Bose–Hubbard model on the chain of linked triangles at filling 1

Each site of the infinite chain of linked triangles (each triangle has a base AA and a tip B, and a link joins each base to the next) holds any number of bosons, n = b†b. An A site (2/3 of all) has 1 tip bond, 1 base bond and 1 link bond, and a B site has 2 tip bonds.
H = −Σ_tip K_ij − 2 Σ_base K_ij − 0.1 Σ_link K_ij + Σ u_i, with K_ij = b_i†b_j + h.c. and u = 6n(n − 1).
Bound e, the lowest energy per site at mean density ⟨n⟩ = 1.

Bounds and percentage ranges are rounded outwards (lower ends down, upper ends up). Gaps and other percentages come from the printed numbers.

Anderson's bound writes H as a sum of overlapping cluster Hamiltonians h, each at least its lowest level. A chemical potential handles the density: replacing u by v = u − 6n shifts e by −6. Each h conserves N = Σ n, so small N can be diagonalized (levels at or near the minimum are rounded down, to certified floors). For the tail of large N, h is bounded by a sum of one-site floors, since ±K_ij ≤ n_i + n_j.
A tip bond, from A to B, has h = −K₁₂ + (10/31)v₁ + ½v₂. On |0, 2⟩, |1, 1⟩, |2, 0⟩ it is [0, −√2, 0; −√2, −153/31, −√2; 0, −√2, 0]. For N = 0…3 the lowest levels are 0, −3.6006, −5.64418, −4.7962. For whole n the floor is (60/31)n² − (151/31)n ≥ 2n − 6 on A and 3n² − 7n ≥ 2n − 6 on B, so h ≥ 2N − 12, which is at least −4 from N = 4 on.
A base bond has h = −2K₁₂ + (20/31)(v₁ + v₂). On |1, 1⟩, |2, 0⟩ (symmetrized) it is [−240/31, −4; −4, 0]. For N = 0…3 the lowest levels are 0, −5.871, −9.43734, −8.4685. For whole n the floor is (120/31)n² − (302/31)n ≥ 2n − 8 on each end, so h ≥ 2N − 16, which is at least −8 from N = 4 on.
A link bond has 0.05 times the h of a base bond.
So e ≥ 6 + 2/3 × (−5.64418) + 1/3 × (−9.43734) + 1/3 × (−0.47187) ≥ −1.0659.

Trial states bound e from above. The best Gutzwiller product of one-site states that was found has probabilities P(0), P(1), … ≈ 0.082, 0.835, 0.082, 0.001, <0.001, … with |⟨b⟩| = 0.65 on A, and 0.054, 0.898, 0.048, <0.001, … with |⟨b⟩| = 0.52 on B. From its unrounded amplitudes, on-site energy 0.8804 and hopping −1.0388 give e ≤ −0.1584. Products of clusters of 2 and 1 sites, holding all the base bonds, give −0.4055. A pair gas starts from n = 1 everywhere, with energy 0. Exciting a bond to (|2, 0⟩ + |0, 2⟩)/√2 costs Δ = 12, with matrix element τ = 2, 4 and 0.2 on tip, base and link bonds. Let ψ be the square root of a distribution that excites disjoint bonds with weight y² each, y = 0.15, 0.29 and 0.013. As ψ ≥ 0 and no off-diagonal element of H is positive, other hops can be dropped, and a bond that is excited with probability w adds at most w(Δ − 2τ/y). The monomer–dimer recursion gives w ≥ 0.0199249, 0.0744634 and 0.000138579. With 2/3, 1/3 and 1/3 bonds per site that adds at most −0.58255, so e ≤ −0.5825. Matrix-product states of bond dimension 2, 4, 8 and 12 give −0.4286, −0.7521, −0.7521 and −0.7521.

In the table, a cluster's bonds first have equal weights within a class, each with its share of its ends. Then each u, n and bond gets its own weight. The chemical potential is optimized for every entry. Sectors up to the listed N (lower for a row's smaller clusters) are certified one by one, on symmetric states, which hold the lowest level by Perron–Frobenius. A star is all the bonds at one site. A double star is a bond and every bond that touches it. A star's rim is the bonds among its tips. 'With all neighbours' adds every adjacent site, and all bonds among them. A ball of radius 2 has the sites within two steps of one, and their bonds. An asterisk means that the tail's floor is reached, so a higher N could do better. Gaps from the reweighted bounds to −0.7521 are relative to T = 1.48, the size of the hopping energy in the matrix-product state.
clusters | sites | N ≤ | states in the largest sector | e ≥ (equal) | e ≥ (reweighted) | gap | seconds
bonds | 2, 2, 2 | 24 | 25 | −1.0659 | −1.0585 | 21% | 0.2
triangles + link bonds | 3, 2 | 7 | 20 | −0.7972 | −0.7970 | 3.0% | 0.06
stars | 4, 3 | 17 | 1140 | −0.8209 | −0.7566 | 0.30% | 2
stars with their rims | 4, 3 | 17 | 1140 | −0.7657 | −0.7555* | 0.23% | 2
triangles with all neighbours | 5 | 21 | 6358 | −0.7615 | −0.7565* | 0.30% | 4
double stars | 4, 5, 6 | 25 | 71253 | −0.7723 | −0.7562* | 0.28% | 54
bonds with all neighbours | 4, 5, 6 | 25 | 71253 | −0.7603 | −0.7561* | 0.27% | 45
balls of radius 2 | 7, 5 | 17 | 100947 | −0.8836* | −0.7562* | 0.28% | 130

For the stars with their rims, leaving the weights of n, of u or of the bonds unoptimized gives −0.7597, −0.7653 or −0.7587. With all weights free, also making equivalent sites agree on every P(n) up to n = 4 gives −0.7538. Thus −0.7538 ≤ e ≤ −0.7521, and the Gutzwiller bound is too high by 40% to 41% of T.

With the hopping scaled by s, using reweighted stars with their rims:
s | e ≥ | Gutzwiller e ≤ | its largest |⟨b⟩|
1/4 | −0.0443 | 0.0000 | 0
1/2 | −0.1846 | 0.0000 | 0
3/4 | −0.4242 | −0.0008 | 0.21
5/4 | −1.1629 | −0.4833 | 0.77
3/2 | −1.6300 | −0.9004 | 0.84
2 | −2.6878 | −1.8901 | 0.90
As e is concave in s, the true hopping energy at s = 1 is at least (−1.1629 + 0.7521)/0.25 = −1.6432 and at most (−0.7521 + 0.4242)/0.25 = −1.3116.